Rydberg blockade on a 16-site fragment of the face-centred cubic lattice, at detuning Δ = 0

Among 16 atoms, the blockaded pairs are 1–3, 1–4, 1–6, 2–4, 2–5, 2–7, 3–6, 3–9, 3–11, 4–6, 4–7, 4–9, 4–10, 5–7, 5–10, 5–12, 6–8, 6–9, 6–11, 7–8, 7–10, 7–12, 9–11, 9–13, 9–15, 10–12, 10–14, 10–16, 11–13, 11–15, 12–14, 12–16, 13–15, 14–16. No such pair may be doubly excited. In units of half the Rabi frequency, H = −Σ σˣᵢ − Δk on the allowed configurations, where k counts excited atoms and Δ = 0. Bound the lowest energy E₀.

Bounds, including those on Hψ/ψ, ⟨k⟩ and the cliques' levels, are rounded outwards (lower ones down, upper ones up). Widths come from the printed bounds.

Keeping the blockade only inside the cliques {1,3,6}, {2,4,7}, {5}, {8}, {9,11,13,15}, {10,12,14,16} enlarges the space, which can only lower the energy. Each clique is then a superatom whose drive grows as √size, with lowest level −√4 = −2, −√3 > −1.733 and −√1 = −1, so E₀ ≥ −2×2 − 2×1.733 − 2×1 = −9.466.

Off-diagonal elements are ≤ 0, so E₀ ≥ min Hψ/ψ for any ψ > 0 (Barta). The N(k) configurations with k excitations leave at most F(k) atoms free to be excited. Take ψ = 0.61ᵏ. Then Hψ/ψ (last column) is lowest for an excited set that leaves the most free:
k | N | such a set | its free atoms | F | −k/0.61 − 0.61F ≥
0 | 1 | {} | {1…16} | 16 | −9.76
1 | 16 | {8} | {1…5,9…16} | 13 | −9.57
2 | 86 | {1,8} | {2,5,9…16} | 10 | −9.38
3 | 188 | {1,2,8} | {9…16} | 8 | −9.8
4 | 172 | {1,2,8,9} | {10,12,14,16} | 4 | −9
5 | 56 | {3,4,5,8,13} | {14,16} | 2 | −9.42
6 | 4 | {3,4,5,8,13,14} | {} | 0 | −9.84
So this ψ gives E₀ ≥ −9.84. From above, ψ = 0.55ᵏ weights the rows by N×0.3025ᵏ ≈ 1, 4.84, 7.87, 5.20, 1.44, 0.142, 0.00306. The unrounded weights give ⟨k⟩ ≥ 2.082, so E₀ ≤ −(2/0.55)⟨k⟩ ≤ −7.57.

Now let ψ be any function of k. Barta gives E₀ ≥ −9.47 if every ratio r(k) = ψ(k+1)/ψ(k) has F(k)r(k) ≤ 9.47 − k/r(k−1). Rounding each down:
  r(0) = 9.47/16 → 0.591
  r(1) = (9.47 − 1/0.591)/13 → 0.598
  r(2) = (9.47 − 2/0.598)/10 → 0.612
  r(3) = (9.47 − 3/0.612)/8 → 0.571
  r(4) = (9.47 − 4/0.571)/4 → 0.616
  r(5) = (9.47 − 5/0.616)/2 → 0.676
and finally 9.47 − 6/0.676 ≈ 0.59 ≥ 0. This is a tridiagonal eigenproblem with squared off-diagonals (k+1)F(k) = 16, 26, 30, 32, 20, 12. Rayleigh's upper bound replaces F(k) by its mean (k+1)N(k+1)/N(k), giving 16, 2²×86/16 ≈ 21.5, 3²×188/86 ≈ 19.7, 4²×172/188 ≈ 14.6, 5²×56/172 ≈ 8.14, 6²×4/56 ≈ 2.57.

Or each excited atom brings its own factor:
atoms | neighbours | factor | true occupation ≈
8 | 8: {6,7} | 0.93 | 0.41
1, 2 | 1: {3,4,6} | 0.61 | 0.20
13, 14, 15, 16 | 13: {9,11,15} | 0.56 | 0.18
3, 5 | 3: {1,6,9,11} | 0.7 | 0.18
11, 12 | 11: {3,6,9,13,15} | 0.43 | 0.07
4 | 4: {1,2,6,7,9,10} | 0.7 | 0.12
6, 7 | 6: {1,3,4,8,9,11} | 0.37 | 0.03
9, 10 | 9: {3,4,6,11,13,15} | 0.43 | 0.05
Of the 523 configurations, none is worse than the first of these three:
  {1,2,8,11,12} excited, none free: −2/0.61 − 1/0.93 − 2/0.43 ≥ −9.006
  {1,2,8,10,11} excited, none free: −2/0.61 − 1/0.93 − 2/0.43 ≥ −9.006
  {1,2,8,9,10} excited, none free: −2/0.61 − 1/0.93 − 2/0.43 ≥ −9.006
So E₀ ≥ −9.006, against −9.84 with one factor.

Barta's and Rayleigh's bounds, each optimized separately, with parameters counted after symmetry and widths relative to the 7.869 that driving provably gains:
  ψ(k), from the two tridiagonal eigenvalues (6 parameters): [−9.4623, −7.5988], 24%
  a factor per excited atom (8 parameters): [−8.9579, −7.8378], 14%
  × a function of k (13 parameters): [−8.4733, −7.8436], 8.0%
  × a factor per free atom (20 parameters, 0.1 s): [−7.9801, −7.8671], 1.4%
  × second-neighbour pair factors (34 parameters, 0.2 s): [−7.9379, −7.8678], 0.89%
  eigenvector (all 523 configurations): [−7.8691, −7.8690]

Elsewhere ψ(k) gives [−3.45, −3.19] at Δ = −4, [−16.75, −13.90] at Δ = 2 and [−120.60, −120.12] at Δ = 20. For large Δ the ends approach −6Δ − 12/Δ and −6Δ − 2.57/Δ.